Two-sided bounds on the detachment energies of CaCl⁻

CaCl⁻ has a bond of 2.56 Å, with z pointing from Ca to Cl. Ĥ is the Coulomb Hamiltonian of 10 electrons (28 more are frozen) in 8 orbitals: 9σ² 10σ² 4π⁴ 11σ² of Hartree–Fock (RHF) in def2-TZVP, and the 3 virtual combinations closest to the ANO-RCC-MB space. Its rounded integrals define a finite-basis problem, not the continuum one. Energies are in eV, with totals counted from E(RHF) = −1136.369 Eh. The Fock levels are 9σ −23.12 (91% on Cl), 10σ −7.74 (96% on Cl), 4π −7.09 (98% on Cl), 11σ −0.69 (99% on Ca), 5π 5.54 (98% on Ca) and 12σ 7.79 (91% on Ca). Percentages are uncertified weights of orbitals on atoms and, below, of vectors in excitations i → a of the RHF determinant (only the largest are listed).

ψ is the lowest of 328 ¹A₁ states (in C₂v). Bound the vertical detachment energies I₁ ≤ I₂ ≤ …, counted within each symmetry, to ²A₁ and ²B₂ states of CaCl in the same orbitals, with trial spaces of up to n + 1 holes and n particles (1h, 2h1p, …) and sharp floors under higher levels. Bounds are rounded outwards. Widths are taken from the printed bounds; other table entries, intermediate steps and diagnostics use unrounded values.

As exceptions, the intervals for I + ε and comparisons between bounds come from the printed numbers. In the tables, the Ritz value θ₁ is an upper bound, and so is rounded up.

A converged Temple bound fixes ψ's energy at −0.5215. Counted from there, Ritz values θ_j are upper bounds on I_j. Let W be the Gram matrix of their residuals, with W₁₁ = σ₁². Let β_m be level m + 1, rounded down after an untimed diagonalization and proved by a Cholesky factorization, so that I_(m+1) ≥ β_m. If θ_m < β_m, the eigenvalues of the m×m matrix θ_j δ_jk − W_jk/√((β_m − θ_j)(β_m − θ_k)) are lower bounds on I₁ to I_m (Lehmann; Temple for m = 1).

²A₁ has 616 states, beginning with 99% 11σ hole, 91% 11σ² → 12σ, 72% 10σ hole and 95% 4π 11σ → 5π, and β₁ = 6.15, β₂ = 6.80 and β₃ = 7.60. The bare 11σ hole has θ = 0.689 + 0.521, and 22% of its variance is from 2h1p terms; its largest part is 18% 9σ 4π 11σ → 5π 12σ. At 2h1p, θ₁ = 1.164, θ₂ = 6.337, W₁₁ = 1.695, W₂₂ = 1.536 and |W₁₂| = 0.1813. Temple gives I₁ ≥ 1.164 − 1.695/(6.15 − 1.164) ≈ 0.82. For m = 2 the diagonal is 1.164 − 1.695/5.636 = 0.86 and 6.337 − 1.536/0.463 = 3.02, and the coupling 0.1813/√(5.636×0.463) = 0.112, so I₁ ≥ 0.85 and I₂ ≥ 3.02.
space | size | ms | θ₁ | σ₁ | I₁ ≥ (m = 1) | I₁ ≥ (m = 2) | I₁ ≥ (m = 3) | I₂ without β₁ | I₃ without β₂
1h | 3 | 1 | 1.22 | 1.36 | 0.83 | – | – | ≤ 8.26 | ≤ 23.64
2h1p | 26 | 1 | 1.17 | 1.30 | 0.82 | 0.85 | −13.89 | [3.02, 6.34] | [5.13, 7.40]
3h2p | 129 | 2 | 1.0983 | 0.234 | 1.0874 | 1.0883 | 1.0897 | [5.46, 6.20] | [5.83, 6.84]
4h3p | 334 | 7 | 1.0973 | 0.0318 | 1.0970 | 1.0970 | 1.0970 | [6.141, 6.156] | [6.779, 6.804]
At 3h2p, m = 3 is 1.3 times as tight as Temple. At 2h1p, m = 3 is 43 times looser than Temple.

²B₂ has 588 states, beginning with 99% 11σ² → 5π, 77% 4π hole, 94% 10σ 11σ → 5π and 98% 4π 11σ → 12σ, and β₁ = 6.13, β₂ = 8.38 and β₃ = 9.12. The bare 4π hole has θ = 7.092 + 0.521, and 68% of its variance is from 2h1p terms; its largest part is 24% 4π² → 5π. At 2h1p, Temple gives I₁ ≥ 3.764 − 1.246²/(6.13 − 3.764) ≈ 3.10.
space | size | ms | θ₁ | σ₁ | I₁ ≥ (m = 1) | I₁ ≥ (m = 2) | I₁ ≥ (m = 3) | I₂ without β₁
1h | 1 | 0.9 | 7.62 | 3.69 | – | – | – | –
2h1p | 20 | 1 | 3.77 | 1.25 | 3.10 | 3.42 | −14.55 | [4.18, 6.75]
3h2p | 117 | 2 | 3.73 | 1.12 | 3.20 | 3.45 | 3.49 | [5.91, 6.17]
4h3p | 320 | 7 | 3.6847 | 0.152 | 3.6751 | 3.6796 | 3.6803 | [6.1303, 6.1376]
5h4p | 506 | 17 | 3.6843 | 0.0168 | 3.6841 | 3.6841 | 3.6841 | [6.1368, 6.1373]
At 3h2p, m = 3 is 2.2 times as tight as Temple. At 2h1p, m = 3 is 27 times looser than Temple.

The best bounds, including those from β, compare with Koopmans' theorem (ε is the Fock level, as rounded) as follows, for the distinct tabulated levels enclosed to within 2 eV:
state | largest part | I | width/I | Koopmans' −ε | I + ε
1 ²A₁ | 99% 11σ hole | [1.0970, 1.0973] | 0.027% | 0.69 | [0.4070, 0.4073]
1 ²B₂ | 99% 11σ² → 5π | [3.6841, 3.6843] | 0.0054% | – | –
2 ²B₂ | 77% 4π hole | [6.1368, 6.1373] | 0.0081% | 7.09 | [−0.9532, −0.9527]
2 ²A₁ | 91% 11σ² → 12σ | [6.15, 6.156] | 0.098% | – | –
3 ²A₁ | 72% 10σ hole | [6.80, 6.804] | 0.059% | 7.74 | [−0.940, −0.936]